How a potential on Cl polarizes the rest of HBeCl

HBeCl is linear, in the order H–Be–Cl along z. It has Be–H = 1.32 Å and Be–Cl = 1.82 Å. Ĥ is the Coulomb Hamiltonian of 10 electrons (12 more are frozen) in 9 orbitals: 5σ² 6σ² 7σ² 2π⁴ of Hartree–Fock (RHF) in cc-pVDZ, and the 4 virtual combinations closest to the ANO-RCC-MB space. Its rounded integrals define a finite-basis problem, not the continuum one. Energies are in Eh, with totals counted from E(RHF) = −474.791 Eh. The Fock levels are 5σ −1.083 (84% on Cl), 6σ −0.546 (84% on Cl), 7σ −0.482 (51% on H), 2π −0.471 (94% on Cl), 3π 0.133 (94% on Be), 8σ 0.254 (71% on Be) and 9σ 0.709 (55% on Be). Percentages are uncertified weights of orbitals on atoms and, below, of vectors in excitations i → a of the RHF determinant (only the largest are listed).

ψ is the lowest of 1436 ¹A₁ states (in C₂v), with energy E₀. Let O_b be the number of valence electrons on atom b, in Löwdin-orthogonalized projections of the valence ANO-RCC-MB functions. Adding −εO_a to Ĥ, where a is Cl, changes ⟨O_b⟩ by εR_b to first order. Bound R_b, first when b is H. Bounds are rounded outwards. Widths are taken from the printed bounds; other table entries, intermediate steps and diagnostics use unrounded values.

As an exception, the self-response's ratio to the uncoupled one comes from the printed numbers. Its range is rounded outwards.

R_b = 2⟨f|K⁻¹|g⟩, where K = Ĥ − E₀, and f and g are the parts of O_aψ and O_bψ orthogonal to ψ. An untimed diagonalization, then verified, supplies ψ and the gap in K ⪰ Δ for each symmetry in which f has a part:
symmetry | states | lowest state | Δ | f consists of | ‖f‖ | ‖g‖ | ⟨f, g⟩
¹A₁ | 1435 | 92% 2π → 3π | 0.318 | 36% 2π → 3π and 21% 5σ → 8σ | 0.7381 | 0.6381 | −0.0101

For any x and y, with residuals r = f − Kx and s = g − Ky, J = ⟨f, y⟩ + ⟨x, s⟩ is off by ⟨r|K⁻¹|s⟩. As ‖2K⁻¹ − 1/Δ‖ ≤ 1/Δ, R_b lies in 2J + (⟨r, s⟩ ± ‖r‖‖s‖)/Δ (Barnsley–Robinson). With x = y = 0 this is (−0.01011 ± 0.7381×0.6381)/0.318 ≈ [−1.52, 1.45]. Taking x = f/ω, with f's mean excitation energy ω = 0.812, and y likewise, gives −0.0166 + (−0.009475 ± 0.3715×0.1514)/0.318 ≈ [−0.23, 0.14]. Later rows make J stationary in larger spaces: the span of O_cψ over all atoms c, or excitations of the determinant. Widths are relative to the uncertified R_b = −0.0291.
x and y | dimension | ms | 2J | centre shift | ± | R_b | relative width | R_a
x = y = 0 | 0 | 6 | 0 | −0.032 | 1.481 | [−1.52, 1.45] | 10200% | [0.00, 3.43]
x ∝ f, y ∝ g | 1 | 10 | −0.017 | −0.03 | 0.177 | [−0.23, 0.14] | 1270% | [1.34, 2.22]
span of all O_cψ | 2 | 9 | −0.017 | −0.027 | 0.176 | [−0.22, 0.14] | 1240% | [1.34, 2.21]
singles | 8 | 37 | −0.037 | 0.012 | 0.329 | [−0.36, 0.31] | 2300% | [1.42, 2.86]
up to doubles | 77 | 51 | −0.037 | 0.025 | 0.186 | [−0.20, 0.18] | 1310% | [1.61, 2.23]
up to triples | 297 | 24 | −0.0295 | 0.0019 | 0.0225 | [−0.050, −0.005] | 155% | [1.70, 1.85]
up to quadruples | 750 | 44 | −0.02914 | 0.00041 | 0.00165 | [−0.0304, −0.0270] | 12% | [1.723, 1.736]
up to quintuples | 1162 | 84 | −0.029075 | 0.00009 | 0.000272 | [−0.02926, −0.02871] | 1.9% | [1.7243, 1.7264]

2J is no bound off the diagonal: it is too high in the row 'x ∝ f, y ∝ g' and too low in 'singles'.

For all atoms, beside the uncertified sum over uncoupled RHF orbitals:
b | bonds from Cl | ⟨f, g⟩ | uncoupled | x ∝ f, y ∝ g | span of all O_cψ | up to quintuples | first of all the trial spaces to fix the sign
Cl | 0 | 0.5448 | 1.477 | [1.34, 2.22] | [1.34, 2.21] | [1.7243, 1.7264] | x ∝ f, y ∝ g
Be | 1 | −0.5347 | −1.474 | [−2.18, −1.28] | [−2.18, −1.29] | [−1.6975, −1.6952] | x ∝ f, y ∝ g
H | 2 | −0.0101 | −0.003 | [−0.23, 0.14] | [−0.22, 0.14] | [−0.02926, −0.02871] | up to triples

Alternation of the sign with the number of bonds provably fails at H. By the best bounds on R_a, the self-response is 1.16 to 1.17 times the uncoupled one.